Replacing an exponential by a rational function for a Gaussian well in two dimensions

(a) A particle in two dimensions has H = −∇² + V with V = 4r² − 20e^(−r²) (ħ²/2m = 1). E₀ is its lowest energy with angular momentum ℓ = 1. Enclose E₀ using only rational arithmetic for the lower bound.
(b) As in (a), with V = 4r² − 80e^(−r²).

Bounds are rounded outwards (lower ones down, upper ones up). Gaps and percentages come from the rounded numbers as printed.

(a) Writing ψ = re^(iθ)f(r) makes f a radial function in 4 dimensions, with ∇²f = f″ + 3f′/r and weight r³.

For real W(r), integrating ‖f′ + Wf‖² by parts gives H = A†A + U, with A = d/dr + W and U = V + div W − W², where div W = W′ + 3W/r (it is enough to treat f that vanish near r = 0). As A†A ≥ 0, E₀ ≥ inf U, and a number lies under U if the difference can be written with no negative term. Cutting the series of e^(r²) makes the well deeper, so V may be replaced by a rational function under it.

With V ≥ 4r² − 20/(1 + r²) and W = 31r/(2(r² + 4)),
  div W − W² = −31(27r² − 32)/(4(r² + 4)²)
  (r² + 1)(r² + 4)²(U + 9/2) = 4r⁸ + 81r⁶/2 − 371r⁴/4 + 203r²/4 = r²(r² − 1)²(4r² + 97/2) + r⁴/4 + 9r²/4 ≥ 0
so E₀ ≥ −9/2 = −4.5.

With V ≥ 4r² − 20/(1 + r² + r⁴/2) and W = 101r/(6(r² + 4)),
  div W − W² = −101(89r² − 96)/(36(r² + 4)²)
  (r² + 4)²(r⁴ + 2r² + 2)(U + 13/4) = 4r¹⁰ + 173r⁸/4 − 2923r⁶/36 + 292r⁴/9 + 59r²/18 + 8/3 = (r² − 1)²(4r⁶ + 47r⁴ + 155r²/18 + 8/3) + 17r⁸/4 + 7r⁶/36 ≥ 0
so E₀ ≥ −13/4 = −3.25.

With V ≥ 4r² − 20/(1 + r² + r⁴/2 + r⁶/6) and W = 86r/(5(r² + 4)),
  div W − W² = −344(19r² − 20)/(25(r² + 4)²)
  (r² + 4)²(r⁶ + 3r⁴ + 6r² + 6)(U + 121/40) = 4r¹² + 1881r¹⁰/40 − 8833r⁸/200 + 3803r⁶/100 + 2151r⁴/100 − 1446r²/25 + 108/5 = (r² − 3/5)²(4r⁸ + 2073r⁶/40 + 3317r⁴/200 + 1571r²/40 + 60) + 13347r⁴/5000 + 21r²/1000 ≥ 0
so E₀ ≥ −121/40 = −3.025.

Upper bound. With the true V, f = e^(−ar²/2) has ⟨H⟩ = 2a + 8/a − 20(a/(a + 1))², least near a = 3.71. For a = 11/3, E₀ ≤ 22/3 + 24/11 − 20(11/14)² = −4579/1617 < −2.831.

So −3.025 ≤ E₀ ≤ −2.831, a gap of 2.6% of the kinetic energy (7.38). Numerically (uncertified) E₀ ≈ −2.8716. On the same scale the lower bounds −4.500, −3.250 and −3.025 miss it by 22%, 5.1% and 2.1%, and the upper by 0.55%.

(b) With V ≥ 4r² − 80/(1 + r²) and W = 16r/(r² + 2),
  div W − W² = −32(7r² − 4)/(r² + 2)²
  (r² + 1)(r² + 2)²(U + 49) = 4r⁸ + 69r⁶ − 27r⁴ − 8r² + 4 = r²(r² − 1/2)²(4r² + 73) + 45(r² − 7/24)² + 11/64 ≥ 0
so E₀ ≥ −49.

With V ≥ 4r² − 80/(1 + r² + r⁴/2) and W = 17r/(r² + 2),
  div W − W² = −17(15r² − 8)/(r² + 2)²
  (r² + 2)²(r⁴ + 2r² + 2)(U + 189/4) = 4r¹⁰ + 285r⁸/4 + 169r⁶/2 + 383r⁴/2 − 90r² + 10 = r²(r² − 1/4)²(4r⁴ + 293r²/4 + 967/8) + (15831/64)(r² − 1/5)² + 889r²/640 + 169/1600 ≥ 0
so E₀ ≥ −189/4 = −47.25.

With V ≥ 4r² − 80/(1 + r² + r⁴/2 + r⁶/6) and W = 33r/(r² + 4),
  div W − W² = −33(31r² − 16)/(r² + 4)²
  (r² + 4)²(r⁶ + 3r⁴ + 6r² + 6)(U + 47) = 4r¹² + 91r¹⁰ − 322r⁸ + 29r⁶ + 336r⁴ + 342r² = r²(r² − 9/4)²(4r⁶ + 25456r⁴/243 + 10240r²/81 + 608/9) + 1031r¹⁰/243 + 887r⁸/324 ≥ 0
so E₀ ≥ −47.

Upper bound. With the true V, f = e^(−ar²/2) has ⟨H⟩ = 2a + 8/a − 80(a/(a + 1))², least near a = 7.71. For a = 8, E₀ ≤ 16 + 1 − 80(8/9)² = −3743/81 < −46.209.

So −47.000 ≤ E₀ ≤ −46.209, a gap of 5.1% of the kinetic energy (15.4). Numerically (uncertified) E₀ ≈ −46.2662. On the same scale the lower bounds −49.000, −47.250 and −47.000 miss it by 18%, 6.4% and 4.8%, and the upper by 0.37%.